Bound states of a network with three attractive vertices and one lead

The wires are CD, CF, EG, EH, FH, GI, HJ of length 1; AB, AC, BK, BL, DE, IJ, IK, IL of length 2. A half-infinite lead starts at L. A continuous ψ has the energy ∫ψ′² + Σαψ(vertex)², with α = −1 at C, G and H; α = 0 at B and L; α = 2 at A, D, E, F, I, J and K. Count the levels λ = −κ² below the continuum, and bound them.

Bounds on λ and κ are rounded outwards (lower ones down, upper ones up).

For given vertex values, named after the vertices, the least energy is approached with ψ linear on the wires and nearly constant on the leads:

3A² + 3B²/2 + 3C²/2 + 7D²/2 + 9E²/2 + 4F² + G² + 2H² + 9I²/2 + 7J²/2 + 3K² + L² − AB − AC − BK − BL − 2CD − 2CF − DE − 2EG − 2EH − 2FH − 2GI − 2HJ − IJ − IK − IL
= 3(A − B/6 − C/6)² + (7/2)(D − 2C/7 − E/7)² + 4(F − C/4 − H/4)² + (G − E − I)² + (7/2)(J − 2H/7 − I/7)² + 3(K − B/6 − I/6)² + (L − B/2 − I/2)² + (13/12)(B − C/13 − 4I/13)² + (955/1092)(C − 156E/955 − 273H/955 − 28I/955)² + (3252/955)(E − 497H/1626 − 959I/3252)² + (6116/5691)(H − 473I/1112)² + (5563/2224)I².

No square is negative, so nothing lies below zero.

Cutting every wire at its midpoint lowers all levels, and forcing ψ = 0 at a vertex's neighbours raises the lowest. Either way, each attractive vertex is left at the centre of a star, whose κ solves one equation.

vertex | cut star | pinned star
C | κ[2 tanh(κ/2) + tanh(κ)] = 1, κ ≤ 0.745 | unbound: Σ1/ℓ = 5/2 ≥ 1
G | κ[2 tanh(κ/2)] = 1, κ ≤ 1.044 | unbound: Σ1/ℓ = 2 ≥ 1
H | κ[3 tanh(κ/2)] = 1, κ ≤ 0.84 | unbound: Σ1/ℓ = 3 ≥ 1

So the stars only exclude levels below −1.09.

With R the inverse of the zero-energy form's matrix, changing one α by −1/Rᵥᵥ makes that form singular, and a level passes through zero.

vertex | α | Rᵥᵥ | the count becomes
A | 2 | 0.4027 | 1 for α < about −0.483
B | 0 | 0.9726 | 1 for α < about −1.03
C | −1 | 1.276 | 1 for α < about −1.78
D | 2 | 0.4139 | 1 for α < about −0.416
E | 2 | 0.45278 | 1 for α < about −0.209
F | 2 | 0.4361 | 1 for α < about −0.293
G | −1 | 2.192 | 1 for α < about −1.46
H | −1 | 1.003 | 1 for α < about −2.00
I | 2 | 0.3998 | 1 for α < about −0.501
J | 2 | 0.3896 | 1 for α < about −0.567
K | 2 | 0.3787 | 1 for α < about −0.641
L | 0 | 1.408 | 1 for α < about −0.710